Counting the bound states of a flat-bottomed well

In the continuum in three dimensions, H = −∇² + V(r) (ħ = 1, mass ½), with V(r) = −60e^(−r⁴). For E = 0, −20 and −35, limit the number N(ℓ) of levels below E with angular momentum ℓ, and the total Σ(2ℓ + 1)N(ℓ).

Limits and their constants are rounded outwards to the digits shown (lower ones down, upper ones up), before being turned into whole counts. The tables' limits and the percentages come from the printed numbers.

In t = ln r, N(ℓ) counts the levels of −d²/dt² − q below −λ², where λ = ℓ + ½ and q = r²(E − V). At E = 0, q = 60r²e^(−r⁴), which peaks at r ≈ 0.84. As q ≤ 25.74 ≤ 5.5², only ℓ ≤ 4 can count (Hardy). Each nodal interval needs its own share of ∫q₊^p dt, where q₊ = max(q, 0) (Bargmann for p = 1, otherwise Glaser–Martin–Grosse–Thirring):
∫q₊ dt = 15√π ≈ 26.587, times 1/2, gives N ≤ 13.30/λ
∫q₊² dt = 450, times 3/16, gives N ≤ 84.38/λ³
∫q₊⁴ dt = 202500, times 945/8192, gives N ≤ 23360/λ⁷
∫√q₊ dt ≈ 8.3494, times 2/π, gives N ≤ 5.32, as V is monotonic (Calogero–Cohn)
Solvable wells in t, with y ∝ r^b, give both limits. Morse's c + A(2y − y²) has ⌈(√A − √(λ² − c))/|b| − ½⌉ levels. Pöschl and Teller's c + Ay/(1 + y)² has ⌈(√(A + b²/4) − 2√(λ² − c))/b − ½⌉ levels. A negative count means none. Interval arithmetic proves:
(a) Aimed at ℓ = 3, y = (r/0.84)^(5/4) allows q ≥ −24.38 + 49(2y − y²), so N ≥ ⌈5.100 − 4√(λ² + 24.38)/5⌉.
(b) Aimed at ℓ = 0, y = (r/0.88)² allows q ≥ −0.09 + 24(2y − y²), so N ≥ ⌈1.949 − √(λ² + 0.09)/2⌉.
(c) Aimed at ℓ = 3, y = (r/0.81)⁴ allows q ≤ 5.13 + 84y/(1 + y)², so N ≤ ⌈1.846 − √(λ² − 5.13)/2⌉ for λ² > 5.13.
(d) Aimed at ℓ = 0, y = (r/0.66)³ allows q ≤ 0.17 + 128y/(1 + y)², so N ≤ ⌈3.305 − 2√(λ² − 0.17)/3⌉.
The table has the three integral limits that depend on λ, which are to be rounded down, and the lettered ones, which are to be rounded up. Then come the range that all the limits prove, Calogero and Cohn's included, and the true N from a validated node count.
ℓ | p=1 | p=2 | p=4 | (a) | (b) | (c) | (d) | proved | N
0 | 26.6 | 676 | 3000000 | 1.12 | 1.65 | none | 3.12 | 2–4 | 3
1 | 8.87 | 25.1 | 1370 | 0.97 | 1.18 | none | 2.35 | 2–3 | 2
2 | 5.32 | 5.41 | 38.3 | 0.67 | 0.69 | 1.32 | 1.67 | 1–2 | 1
3 | 3.80 | 1.97 | 3.64 | 0.25 | 0.19 | 0.52 | 0.99 | 1 | 1
4 | 2.96 | 0.93 | 0.63 | −0.25 | −0.31 | −0.09 | 0.32 | 0 | 0
The total, 21, is bracketed by 2 + 6 + 5 + 7 = 20 and 4 + 9 + 10 + 7 = 30. For ℓ ≤ 4, Bargmann alone allows 114, and all the integrals 52. Numerically, as λ rises from ½, N drops at λ ≈ 0.51, 2.27 and 4.16. These have Σλ ≈ 6.94 and Σλ³ ≈ 83.82, which are 52% and 99% of their Lieb–Thirring limits, 13.30 and 84.38.

At E = −20, q = 60r²e^(−r⁴) − 20r², which peaks at r ≈ 0.73 and vanishes at 1.02. As q ≤ 13.42 ≤ 4.5², only ℓ ≤ 3 can count. The integrals are about 12.429, 109.86, 13468 and 5.4228, so N ≤ 6.215/λ, 20.60/λ³, 1554/λ⁷ and 3.46.
(a) Aimed at ℓ = 2, y = (r/0.73)² allows q ≥ −1.94 + 15(2y − y²), so N ≥ ⌈1.436 − √(λ² + 1.94)/2⌉.
(b) Aimed at ℓ = 0, y = (r/0.7)² allows q ≥ −0.15 + 11(2y − y²), so N ≥ ⌈1.158 − √(λ² + 0.15)/2⌉.
(c) Aimed at ℓ = 2, y = (r/0.68)⁴ allows q ≤ 1.91 + 48y/(1 + y)², so N ≤ ⌈1.303 − √(λ² − 1.91)/2⌉ for λ² > 1.91.
(d) Aimed at ℓ = 0, y = (r/0.62)³ allows q ≤ 0.16 + 60y/(1 + y)², so N ≤ ⌈2.130 − 2√(λ² − 0.16)/3⌉.
ℓ | p=1 | p=2 | p=4 | (a) | (b) | (c) | (d) | proved | N
0 | 12.5 | 165 | 199000 | 0.69 | 0.84 | none | 1.93 | 1–2 | 1
1 | 4.15 | 6.11 | 90.96 | 0.41 | 0.38 | 1.02 | 1.17 | 1–2 | 1
2 | 2.49 | 1.32 | 2.55 | 0.005 | −0.11 | 0.27 | 0.49 | 1 | 1
3 | 1.78 | 0.49 | 0.25 | −0.45 | −0.61 | −0.30 | −0.18 | 0 | 0
The total, 9, is bracketed by 1 + 3 + 5 = 9 and 2 + 6 + 5 = 13.

At E = −35, q = 60r²e^(−r⁴) − 35r², which peaks at r ≈ 0.63 and vanishes at 0.857. As q ≤ 6.46 ≤ 3.5², only ℓ ≤ 2 can count. The integrals are about 5.7856, 24.443, 690.62 and 3.6698, so N ≤ 2.893/λ, 4.584/λ³, 79.67/λ⁷ and 2.34.
(a) Aimed at ℓ = 0, y = (r/0.63)^(5/2) allows q ≥ 6.4(2y − y²), so N ≥ ⌈0.511 − 2λ/5⌉.
(b) Aimed at ℓ = 2, y = r/0.63 allows q ≤ 0.06 + 6.4(2y − y²), so N ≤ ⌈2.030 − √(λ² − 0.06)⌉.
(c) Aimed at ℓ = 0, y = (r/0.57)³ allows q ≤ 0.12 + 26.4y/(1 + y)², so N ≤ ⌈1.285 − 2√(λ² − 0.12)/3⌉.
ℓ | p=1 | p=2 | p=4 | (a) | (b) | (c) | proved | N
0 | 5.79 | 36.7 | 10200 | 0.31 | 1.60 | 1.05 | 1–2 | 1
1 | 1.93 | 1.36 | 4.67 | −0.09 | 0.56 | 0.32 | 0–1 | 0
2 | 1.16 | 0.30 | 0.14 | −0.49 | −0.45 | −0.36 | 0 | 0
The total, 1, is bracketed by 1 and 2 + 3 = 5.